A spin-8 Bose gas with collision energies 5, 3, 4, 1, 9, 9, 0, 0, 4: bounds for all particle numbers

N bosons of spin f = 8 share one spatial mode, so each has 17 states. With n_F the number of pairs of total spin F = 0, 2, 4, 6, 8, 10, 12, 14, 16,
H = 5 n₀ + 3 n₂ + 4 n₄ + n₆ + 9 n₈ + 9 n₁₀ + 4 n₁₆.
Bound the ground-state energy E_N for every N, and the energy per pair e = lim 2E_N/N².

Bounds are rounded outwards (lower ones down, upper ones up), and the certificate's constant and x_F terms down. Gaps and percentages come from the printed numbers, and pair fractions are rounded to sum to 1.

The energy per pair is linear in the fractions x_F of pairs with each F, and any condensate bounds it from above. In one Zeeman state the x_F are squared Clebsch–Gordan coefficients, and the energies are about 4 for |8⟩, 2.065 for |7⟩, 1.602 for |6⟩, 3.871 for |5⟩, 4.607 for |4⟩, 3.496 for |3⟩, 3.640 for |2⟩, 3.542 for |1⟩ and 3.640 for |0⟩. The lowest has x = (0, 0, 0, 0, 0, 0, 91/261, 70/279, 360/899) and the energy 1440/899. Among all superpositions of two Zeeman states, the following have the two lowest interior minima. The state √p |7⟩ + √(1 − p) |4⟩ has at most (64/31) p² + 4.6075 (1 − p)² + (2080/899) p(1 − p), which is at most 1.876 at p = 0.792. The state √p |8⟩ + √(1 − p) |3⟩ has at most 4 p² + 3.496416 (1 − p)² + (312/899) p(1 − p), which is at most 1.952 at p = 0.465. A search over all 17 amplitudes finds nothing below the best of these, so e ≤ 1.602, with x ≈ (0, 0, 0, 0, 0, 0, 0.349, 0.251, 0.400).

For k = 1, …, 16, the rank-k multipole's square, N + 2 Σ R_k(F) n_F with the 6j symbol R_k(F) = 17{8 8 F; 8 8 k}, isn't negative. So G_k = Σ R_k(F) x_F ≥ −1/(N − 1), which tends to 0. Minimizing over the x_F under such conditions bounds e from below. Start from e ≥ 0 at x₁₂ = 1, and each time impose the violated one that gains most. Only the closest runners-up are named, and bounds come from the unrounded minima.
1. G₃ = (−1596 x₀ − 1211 x₂ − 469 x₄ + 301 x₆ + 714 x₈ + 505 x₁₀ − 231 x₁₂ − 735 x₁₄ + 784 x₁₆)/1596 is −11/76 there. Imposing G₃ ≥ 0 gives e ≥ 0.434, at x₆ = 33/76 and x₁₂ = 43/76. In its place, G₂ (which was −0.49) would give 0.423, G₆ (which was −0.21) would give no gain and G₇ (which was −0.31) would give no gain.
2. G₇ = (−511290 x₀ − 27807 x₂ + 214705 x₄ − 106035 x₆ − 79875 x₈ + 162565 x₁₀ − 159159 x₁₂ + 200265 x₁₄ + 16900 x₁₆)/511290 is −0.266 there. Imposing G₇ ≥ 0 gives e ≥ 0.871, at x₆ ≈ 0.615, x₁₄ ≈ 0.321 and x₁₆ ≈ 0.064. In its place, G₁₃ (which was −0.072) would give 0.799, G₆ (which was −0.17) would give 0.670 and G₁ (which was −0.26) would give 0.669.
3. G₁₃ ≈ −x₀ + 0.3969 x₂ − 0.095 x₄ − 0.202 x₆ + 0.354 x₈ + 0.202 x₁₀ + 0.0282 x₁₂ + 0.001 x₁₄ + 5×10⁻⁶ x₁₆ is −0.124 there. Imposing G₁₃ ≥ 0 gives e ≥ 1.394, at x₆ ≈ 0.049, x₁₂ ≈ 0.344, x₁₄ ≈ 0.271 and x₁₆ ≈ 0.336. In its place, G₁₂ (which was −0.13) would give 1.312.
All 16 now hold. As Σ x_F = 1,
5 x₀ + 3 x₂ + 4 x₄ + x₆ + 9 x₈ + 9 x₁₀ + 4 x₁₆ ≥ 1.3934 + 5.14 G₃ + 2.47 G₇ + 4.21 G₁₃ + 15.4266 x₀ + 3.9699 x₂ + 3.4798 x₄ + 4.2026 x₈ + 4.3443 x₁₀,
so for every N, 1.3934 N(N − 1) − 11.82 N ≤ 2E_N ≤ (1440/899) N(N − 1). This certificate is rounded. The unrounded one, which isn't printed, proves the stronger 1.394.

Unrounded, the best condensate has, for k ≤ 8, G₁ ≈ 0.50, G₂ ≈ 0.063, G₃ ≈ 0.031, G₄ ≈ 0.17, G₅ ≈ 0.17, G₆ ≈ 0.045, G₇ ≈ 0.0030, G₈ ≈ 0.074. With its energy rounded up to 1.602, the excess of 0.2086 over 1.3934 comes from the certificate's terms (multiplier times value in the unrounded state), led by 5.14·0.0307 for G₃ (76%), 4.21·0.0101 for G₁₃ (20%) and 2.47·0.00297 for G₇ (4%).

Any q of the bosons have at least the q-particle ground energy, so that energy per pair also bounds e. It can be taken for the plain H, or after subtracting the best multiples of the G_k.
q | levels | e ≥, plain | e ≥, with G_k | gap | time
2 | 9 | 0.000 | 1.394 | 11% | 3 ms
3 | 41 | 0.329 | 1.417 | 9.5% | 0.1 s
4 | 177 | 0.873 | 1.439 | 8.4% | 0.3 s
Gaps are shares of 181/51 − 1.602, the gain over the mean pair energy. So 1.439 ≤ e ≤ 1.602, with the lower bound from the row q = 4, whose own certificate isn't printed. With the energy capped at that upper bound, the linear program proves that the optimal condensate has x₀ ≤ 0.010 and a spin per boson, √(72 G₁), of 4.39 to 6.22.

At finite N, the bounds on E_N are:
N | ≥ (same certificate) | ≥ (linear program at this N) | ≤ (diagonalization) | ≤ (condensate)
4 | −15.3 | 0.0 | 5.3 | 9.7
5 | −15.7 | 1.3 | 10.4 | 16.1
6 | −14.6 | 3.3 | 17.3 | 24.1
8 | −8.3 | 9.2 | 35.8 | 44.9